Casimir bounds for spins 5/2 on a polyhedron of 16 triangles and 2 quadrilaterals

All 12 sites have spin s = 5/2. H = Σ J Sᵢ·Sⱼ over 28 bonds:
J = 2 on 2–3, 2–6, 3–5, 3–8, 3–9, 4–5, 4–8, 5–7, 6–7, 7–8, 7–10, 9–10
J = 1 on 1–2, 1–9, 1–12, 2–5, 2–12, 3–4, 4–7, 5–6, 6–11, 6–12, 8–9, 8–10, 9–12, 10–11, 10–12, 11–12
Bound E₀, the lowest of its 2.2×10⁹ energies, by splitting H into solvable pieces.

Bounds are rounded outwards (lower ones down, upper ones up). Gaps, the slack and its shares come from the printed numbers.

If H is a sum of pieces, E₀ is at least the sum of their lowest eigenvalues. S(A) sums the spins on the sites A, so S(A)² = Σ s(s+1) + 2Σ Sᵢ·Sⱼ. Two such spins of sizes a and b, coupled to c (written a ⊗ b → c), have S(A)·S(B) = [c(c+1) − a(a+1) − b(b+1)]/2. Images are under the 4 symmetries generated by (1 11)(2 6)(3 7)(9 10) and (2 9)(5 8)(6 10).

Minimizing each bond, E₀ ≥ −16×(5/2)×(5/2 + 1) − 12×2×(5/2)×(5/2 + 1) = −350. That would need S₁₂·S(1,2,6,9,10,11) = −6×8.75 = −52.5, below its minimum −40.

A star is a site with some of its neighbours. A linear program shares the couplings among stars:
  S₁₂·S(1,2,6,9,10,11) ≥ −(5/2)×(15 + 1) = −40
  S₅·S(2,3,4,6,7) ≥ −(5/2)×(25/2 + 1) = −33.75; likewise S₈·S(3,4,7,9,10)
  S₃·S(2,5,8,9) ≥ −(5/2)×(10 + 1) = −27.5; likewise S₇·S(5,6,8,10)
  S₄·S(3,5,7,8) ≥ −(5/2)×(10 + 1) = −27.5
  S₂·S(1,3,6) ≥ −(5/2)×(15/2 + 1) = −21.25; likewise S₆·S(2,7,11), S₉·S(1,3,10) and S₁₀·S(7,9,11)
Pairs in several pieces get their full J: 2×1 = 2 on 2–3, 2–6, 3–5, 4–5 (and pairs equivalent by symmetry). So E₀ ≥ −40 − 2×33.75 − 2×27.5 − 27.5 − 4×21.25 = −275. No weights do better: ⟨Sᵢ·Sⱼ⟩ = −6.875 on 1–2, 2–3, 3–5; −7.5 on 1–12, 2–6, 4–5; −6.25 on 2–5, 2–12, 3–4 (and images) obeys all such inequalities at this energy. But it makes S(1,2,12)² = 26.25 + 2×(−6.875 − 7.5 − 6.25) = −15, below its minimum 0.75.

Adding triangles:
  0.25 S₃·S(2,5,8,9) ≥ −0.25×(5/2)×(10 + 1) = −6.875; likewise S₇·S(5,6,8,10)
  0.5 S₂·S(1,3,6) ≥ −0.5×(5/2)×(15/2 + 1) = −10.625; likewise S₆·S(2,7,11), S₉·S(1,3,10) and S₁₀·S(7,9,11)
  0.25 S₅·S(3,4,7) ≥ −0.25×(5/2)×(15/2 + 1) = −5.3125; likewise S₈·S(3,4,7)
  0.25 S(1,2,12)² ≥ 0.25×(1/2)×(3/2) = 0.1875; likewise S(1,9,12)², S(6,11,12)² and S(10,11,12)²
  0.25 S₂·S(3,6) ≥ −0.25×(5/2)×(5 + 1) = −3.75; likewise S₆·S(2,7), S₉·S(3,10) and S₁₀·S(7,9)
  0.5 S(2,3,5)² ≥ 0.5×(1/2)×(3/2) = 0.375; likewise S(3,8,9)², S(5,6,7)² and S(7,8,10)²
  0.25 S(2,6,12)² ≥ 0.25×(1/2)×(3/2) = 0.1875; likewise S(9,10,12)²
  0.25 S(3,4,5)² ≥ 0.25×(1/2)×(3/2) = 0.1875; likewise S(3,4,8)², S(4,5,7)² and S(4,7,8)²
  0.75 S₄·S(5,8) ≥ −0.75×(5/2)×(5 + 1) = −11.25
Pairs in several pieces get their full J: 2×0.5 = 1 on 1–2, 1–12, 2–12, 3–4; 1 + 0.5 + 2×0.25 = 2 on 2–3, 3–5; 3×0.5 + 2×0.25 = 2 on 2–6; 0.75 + 2×0.5 + 0.25 = 2 on 4–5 (and pairs equivalent by symmetry). Subtract the squares' s(s+1) terms, 13.5×8.75 = 118.125. So E₀ ≥ −2×6.875 − 4×10.625 − 2×5.3125 + 4×0.1875 − 4×3.75 + 4×0.375 + 2×0.1875 + 4×0.1875 − 11.25 − 118.125 = −207.875. Bicliques such as S(2,9)·S(1,3,12) gain nothing.

Any state's mean energy bounds E₀ from above. A collinear state with 2, 4, 7, 9, 11 down frustrates 1–12, 3–5, 3–8, 4–7, 5–6, 6–12, 8–10, 10–12 and gives −10×12.5 − 10×6.25 + 6×6.25 + 2×12.5 = −125. In a coupled state Sᵢ acts as gᵢS(A) (projection theorem), with g = 1 at first. Joining A to B adds the energy K times the product S(A)·S(B), where K = Σ J gᵢgⱼ over the bonds between them:
  Align S(1,3,6,10) to 10: g = 1/4.
  Align S(2,7,9,11) to 10: g = 1/4.
  Align S(5,8) to 5: g = 1/2.
  S₄ with S(5,8), 5/2 ⊗ 5 → 5/2: product (8.75 − 8.75 − 30)/2 = −15, K = 2×2×(1/2) = 2, energy −30; g scales by (8.75 − 15)/8.75 = −5/7 and 12/7.
  S(4,5,8) with S₁₂, 5/2 ⊗ 5/2 → 5: product (30 − 8.75 − 8.75)/2 = 6.25, K = 0, energy 0; g scales by 1/2 and 1/2.
  S(1,3,6,10) with S(4,5,8,12), 10 ⊗ 5 → 10: product (110 − 110 − 30)/2 = −15, K = 3×1×(1/4)×(1/2) + 1×(−5/14)×(1/4) + 2×2×(1/4)×(3/7) + 2×1×(1/4)×(3/7) = 13/14, energy −195/14; g scales by (110 − 15)/110 = 19/22 and 3/22.
  S(1,3,4,5,6,8,10,12) with S(2,7,9,11), 10 ⊗ 10 → 0: product (0 − 110 − 110)/2 = −110, K = 4×1×(19/88)×(1/4) + 6×2×(19/88)×(1/4) + 1×(−15/308)×(1/4) + 2×1×(9/154)×(1/4) + 2×2×(9/154)×(1/4) + 3×1×(3/44)×(1/4) = 305/308, energy −1525/14.
So E₀ ≤ −30 − 195/14 − 1525/14 = −1070/7, with S = 0.

method | certified E₀ | relative gap to −163.51
28 bonds | ≥ −350.00 | 114%
+ 284 stars | ≥ −275.00 | 68%
+ 16 triangles | ≥ −207.88 | 27%
+ 29 bicliques | ≥ −207.88 | 27%
+ mixtures of S(A)², S(B)², S(A)·S(B) on pairs, ≤ 6 connected sites, stars or bicliques (0.4 s) | ≥ −174.16 | 6.5%
SDP, ⟨O†O⟩ ≥ 0 for O linear in the spins (25 moments, <0.1 s) | ≥ −198.73 | 22%
SDP, O quadratic (660 moments, 0.8 s) | ≥ −164.96 | 0.89%
collinear | ≤ −125.00 | 24%
coupled | ≤ −152.85 | 6.5%
matrix-product state (80 multiplets kept, S = 0, 4 s) | ≤ −163.51 | 0

Uncertified ⟨Sᵢ·Sⱼ⟩, averaged over images, in the matrix-product state (coupled state in brackets): −6.01 (−5.94) on 1–2, −2.93 (−1.88) on 1–12, −5.75 (−5.94) on 2–3, 0.78 (−1.61) on 2–5, −6.72 (−5.94) on 2–6, −1.18 (−1.88) on 2–12, 3.99 (1.34) on 3–4, −4.66 (−1.61) on 3–5, −7.46 (−7.50) on 4–5. The last split's slack, −163.51 + 207.875 = 44.365, divides among its pieces by how far their means in that state (from unrounded correlations) exceed their minima:
piece | mean | minimum | share with images
0.5 S(2,3,5)² | 3.5 | 0.375 | 28%
0.25 S(3,4,5)² | 2.5 | 0.1875 | 21%
0.5 S₂·S(1,3,6) | −9.24 | −10.625 | 12%
0.25 S(1,2,12)² | 1.5 | 0.1875 | 12%
0.25 S(2,6,12)² | 2.0 | 0.1875 | 8%
0.25 S₃·S(2,5,8,9) | −5.2 | −6.875 | 8%
0.25 S₂·S(3,6) | −3.12 | −3.75 | 6%
0.25 S₅·S(3,4,7) | −4.2 | −5.3125 | 5%
0.75 S₄·S(5,8) | −11.19 | −11.25 | <0.5%